An electron in a hard sphere with a field gradient

In atomic units and without spin, H = ½p² − 10(2z² − x² − y²) in the continuum ball r < 1, with ψ = 0 at its wall. Enclose E, the lowest level with L_z = 0 and even parity in z. Levels are counted within that sector.

Bounds are rounded outwards (lower ones and floors down, upper ones up). Gaps come from the printed numbers.

Split off U = −10(2z² − x² − y²), which is at least −20 in the ball. The rest separates, and local energies bound its first levels:
level | orbital | at least | with U = −20
1 | 1s | 4.93 | −15.07
2 | 3d | 16.60 | −3.40
3 | 2s | 19.73 | −0.27
4 | 5g | 33.47 | 13.47
5 | 4d | 41.35 | 21.35

Try f = (1 − r)Y(0, 0), where Y(ℓ, m) are normalized spherical harmonics with Condon–Shortley signs.
  (2z² − x² − y²)Y(0, 0) = r²[(2√5/5)Y(2, 0)], and ⟨r²⟩ = 2/7.
With ⟨½p²⟩ = 5, E ≤ 5, and the variance is 14.52. Temple's bound E ≥ ⟨H⟩ − variance/(ρ − ⟨H⟩) needs a floor ρ under level 2 but above ⟨H⟩, and −3.40 is too low.

To raise it, replace U by sU − 20(1 − s), so that every level rises with s. A floor ρ for one level then stays valid at larger s. There, each negative root of (H − ρ)v = μ(H − ρ)²v in a basis gives a floor ρ + 1/μ for one of the levels below (Lehmann). With 56 polynomials, and each s chosen beforehand from their Ritz values:
s | floor used | new floors, from level 1 | seconds, given the matrices
0.4 | 21.35 for level 5 | −7.21, 3.31, 7.97, 20.29 | 0.002
0.95 | 20.29 for level 4 | 3.04, 12.21, 19.54 | 0.002
1 | 19.54 for level 3 | 3.92, 13.02 | 0.002
With ρ = 13.02 as the floor for level 2, the single function f gives about 5.000 − 14.52/8.02, so E ≥ 3.1. Two orthogonal functions, each normalized, do better:
function | row of H | row of H² | coefficient
(1 − r)Y(0, 0) | 5.00, −3.09 | 39.52, −65.09 | 10
r²(1 − r)Y(2, 0) | −3.09, 15.09 | −65.09, 383.95 | 1
That mixture has ⟨H⟩ ≈ 453.29/101 ≈ 4.49, ⟨H²⟩ ≈ 3034.15/101 ≈ 30.04 and variance 9.88, so 3.3 ≤ E ≤ 4.5.

Lehmann's lower bound is Temple's for the best mixture. Here it and Ritz's upper bound use polynomials in r, x, y and z that vanish at the wall, and Δ ≈ 9.10 is the distance to level 2.
degree | functions | Lehmann from 13.02 | Ritz | gap/Δ | seconds, given the matrices
1 | 1 | 3.1 | 5.1 | 0.22 | 0.003
2 | 2 | 3.2 | 5.1 | 0.21 | 0.003
3 | 4 | 3.86 | 4.06 | 0.022 | 0.003
4 | 6 | 3.919 | 3.995 | 0.0084 | 0.003
5 | 9 | 3.927 | 3.939 | 0.0013 | 0.003
7 | 16 | 3.92903 | 3.92945 | 4.6e-5 | 0.003
9 | 25 | 3.929210 | 3.929242 | 3.5e-6 | 0.003
11 | 36 | 3.92923912 | 3.92923932 | 2.2e-8 | 0.003
The first floor, −3.40, is below E itself.

The best function has ⟨2z² − x² − y²⟩ ≈ 0.231 (f has 0), and its largest weights are 0.89839 on Y(0, 0), 0.09953 on Y(2, 0), 0.00206 on Y(4, 0) and 1.7e-5 on Y(6, 0) (uncertified).

Scaling the applied field:
factor | steps in s | level 2's floor before | after | lower | upper
0.1 | 1 | 14.60 | 16.33 | 4.9269 | 4.9270
0.3 | 1 | 10.60 | 15.68 | 4.8604 | 4.8605
0.7 | 2 | 2.60 | 14.17 | 4.4834 | 4.4835
1 | 3 | −3.40 | 13.02 | 3.9292 | 3.9293
1.3 | 3 | −9.40 | 11.96 | 3.0829 | 3.0830